Josephson array at offset charge 1/3 on the breathing kagome lattice: moment bootstrap

On the infinite breathing kagome lattice (up and down triangles share corners), each site has a phase θ and an integer charge n = −i∂/∂θ. A site has 2 up bonds and 2 down bonds. With ν = n − 1/3 and θ_ij = θ_i − θ_j,
H = ½ Σ ν_i² − 0.05 Σ_up cos θ_ij − 0.1 Σ_down cos θ_ij.
Bound the ground-state energy per site, e.

Bounds and proved ranges are rounded outwards (lower ends down, upper ends up). Gaps come from the rounded bounds.

A first lower bound is an uncertainty relation. Let C + iS = 0.05 Σ_up exp i(θ − θ_j) + 0.1 Σ_down exp i(θ − θ_j) around a site, so that C² + S² ≤ 0.09. For A = ν − i(0.8)S, A†A ≥ 0 reads ν² ≥ 0.8C − 0.64S². A site's energy is at least ½ν² − ½C ≥ 0.32C² − 0.1C − 0.0288, so e ≥ −0.037. Using instead ν² ≥ 1/9 and C ≤ 0.3 gives −17/180.

Trial states give the upper bounds 0.05524 from a mean-field product with ⟨n⟩ = 0.04 and |⟨exp iθ⟩| = 0.24; 0.05009 from a product of clusters of 3 sites. A pair gas starts from n = 0 everywhere, with energy 0.05556. Exciting a bond to the normalized first-order correction to its two sites costs Δ = 1, with matrix element τ = 0.03536 and 0.05√2 on up and down bonds. Let ψ be the square root of a distribution that excites disjoint bonds with weight y² each, y = 0.035 and 0.069. As ψ ≥ 0 and no off-diagonal element of H is positive, other hops can be dropped, and a bond that is excited with probability w adds at most w(Δ − 2τ/y). The monomer–dimer recursion gives w ≥ 0.001197 and 0.004671. With 1 and 1 bonds per site that adds at most −0.00612, so e ≤ 0.04944.

The bootstrap works with the moments of a large periodic lattice's ground state, which stays a ground state when averaged over the space group, complex conjugation and the global phase. Let 1 be a neighbour of site 0 across an up bond and 2 be a neighbour across a down bond, with a prime for another such neighbour, and average over the choices. Products are Weyl-ordered. Then
e = ½⟨ν²⟩ − 0.05⟨cos(θ₀ − θ₁)⟩ − 0.1⟨cos(θ₀ − θ₂)⟩.
Minimizing this under constraints that the ground state obeys gives a lower bound. For any operators O, the matrix ⟨O†O′⟩ is positive (positivity), and ⟨[H, O]⟩ = 0 (stationarity). As no O can lower the energy, the matrix G(O, O′) = ½⟨O†[H, O′] + O′†[H, O]⟩ is positive too (stability). For example,
⟨[H, ν₀ exp i(θ₀ − θ₁)]⟩ = −0.025 − 0.025⟨cos(θ₁ − θ₁′)⟩ − 0.1⟨cos(θ₁ − θ₂)⟩ − ⟨ν₀ν₁ cos(θ₀ − θ₁)⟩ + ⟨ν₀² cos(θ₀ − θ₁)⟩ + 0.025⟨cos(2θ₀ − 2θ₁)⟩ + 0.025⟨cos(2θ₀ − θ₁ − θ₁′)⟩ + 0.1⟨cos(2θ₀ − θ₁ − θ₂)⟩ = 0
⟨[H, ν₀ exp i(θ₀ − θ₂)]⟩ = −0.05 − 0.05⟨cos(θ₁ − θ₂)⟩ − 0.05⟨cos(θ₂ − θ₂′)⟩ − ⟨ν₀ν₂ cos(θ₀ − θ₂)⟩ + ⟨ν₀² cos(θ₀ − θ₂)⟩ + 0.05⟨cos(2θ₀ − 2θ₂)⟩ + 0.05⟨cos(2θ₀ − θ₁ − θ₂)⟩ + 0.05⟨cos(2θ₀ − θ₂ − θ₂′)⟩ = 0
G(exp(iθ), exp(iθ)) = 1/2 + ⟨ν⟩
G(exp(−iθ), exp(−iθ)) = 1/2 − ⟨ν⟩
G(exp i(θ₀ − θ₁), exp i(θ₀ − θ₁)) = 1

The first rung is positivity for the operators 1, ν₀, and ν_j and exp ±iθ_0j for the 4 neighbours j of site 0. Later rungs add stationarity and stability, which grow with the moments in use, and these groups of operators (not counting any that the first rung has):
phases (27 operators): exp iθ within three steps
far (28 operators): ν and exp iθ_ij on bonds with an end within one step
two-step (28 operators): exp iθ_ik for two-step paths ijk that contain site 0
doubles (44 operators): exp 2iθ_ij on bonds at site 0, and exp ±i(θ_ji + θ_jk) for paths ijk that contain site 0
kicks (52 operators): exp iθ_i times 1, ν_i, ν_j or exp iθ_ij, and adjoints, on the same bonds
currents (16 operators): ν_i exp ±iθ_ij there
integers: ⟨O†N(N − 1)O′⟩ is positive for phase factors O, as N = n₀ or n₀ + n_j is a whole number
Each dual certificate is checked in interval arithmetic. Its residual is controlled by a priori bounds from ⟨ν²⟩ ≤ 0.42, which holds because e is at most the energy of n = 0.

Each row keeps the earlier constraints. Where there was a choice, the first column shows the gap that each candidate would leave, and the best was taken. Gaps to 0.04944 are relative to the best trial state's gain over the state n = 0, which is 1/18 − 0.04944 ≈ 0.00612.
gap if added | added | moments | largest matrix | e ≥ | gap | seconds (other candidates excluded)
– | first rung | 24 | 14 | −0.02107 | 1152% | 0.01
phases 1152%, far 1125%, two-step 1076%, doubles 998%, kicks 955%, currents 957%, integers 443%, stationarity 1152%, stability 1152% | integers | 142 | 14 | 0.02234 | 443% | 0.03
phases 408%, far 383%, two-step 327%, doubles 346%, kicks 108%, currents 98%, stationarity 336%, stability 443% | currents | 152 | 30 | 0.04347 | 98% | 0.05
phases 94%, far 88%, two-step 73%, doubles 86%, kicks 93%, stationarity 87%, stability 98% | two-step | 574 | 58 | 0.04497 | 73% | 0.3
phases 73%, far 72%, doubles 63%, kicks 73%, stationarity 68%, stability 73% | doubles | 965 | 102 | 0.04559 | 63% | 1
phases 63%, far 62%, kicks 63%, stationarity 43%, stability 63% | stationarity | 965 | 102 | 0.04678 | 43% | 1
phases 43%, far 42%, kicks 43%, stability 43% | far | 1244 | 126 | 0.04685 | 42% | 2
phases 42%, kicks 42%, stability 42% | phases | 1258 | 126 | 0.04685 | 42% | 2
kicks 42%, stability 42% | kicks | 1308 | 126 | 0.04685 | 42% | 2
– | stability | 1681 | 126 | 0.04685 | 42% | 4
The last rung has 130 stationarity equations. Its gap is 925% without integers, 75% without currents, 62% without stationarity, 57% without doubles, 49% without two-step, 43% without far and still 42% without any one of kicks, stability or phases.

Some optimal moments of the first and last rungs follow. They are uncertified, and quantities at an optimum use their unrounded values. Extremizing a moment on the last rung, with the energy held below the best trial state's, proves a range for it. A dash marks a first-rung moment that isn't in e.
moment | first rung | last rung | proved range
⟨ν⟩ | – | −0.27 | −0.34 to −0.13
⟨ν²⟩ | 0.041 | 0.150 | 0.123 to 0.196
⟨cos(θ₀ − θ₁)⟩ | 0.28 | 0.17 | 0.03 to 0.31
⟨cos(θ₀ − θ₂)⟩ | 0.28 | 0.20 | 0.10 to 0.34
⟨ν₀ν₁⟩ | – | 0.07 | −0.03 to 0.12
⟨cos(2θ₀ − 2θ₁)⟩ | – | 0.003 | −0.038 to 0.049
The bounds leave open whether the mean charge ⟨n⟩ = ⟨ν⟩ + 1/3 is exactly 0. In all, 0.04685 ≤ e ≤ 0.04944.

With integers, currents, two-step, doubles and stationarity added, at other Josephson couplings:
factor | e ≥ | trial state's e | ⟨ν⟩
1/4 | 0.055154 | 0.055166 | −0.33337 to −0.33322
1/2 | 0.05389 | 0.05401 | −0.3337 to −0.3312
2 | −0.010 | 0.009 | −0.30 to 0.15
4 | −0.167 | −0.133 | −0.28 to 0.26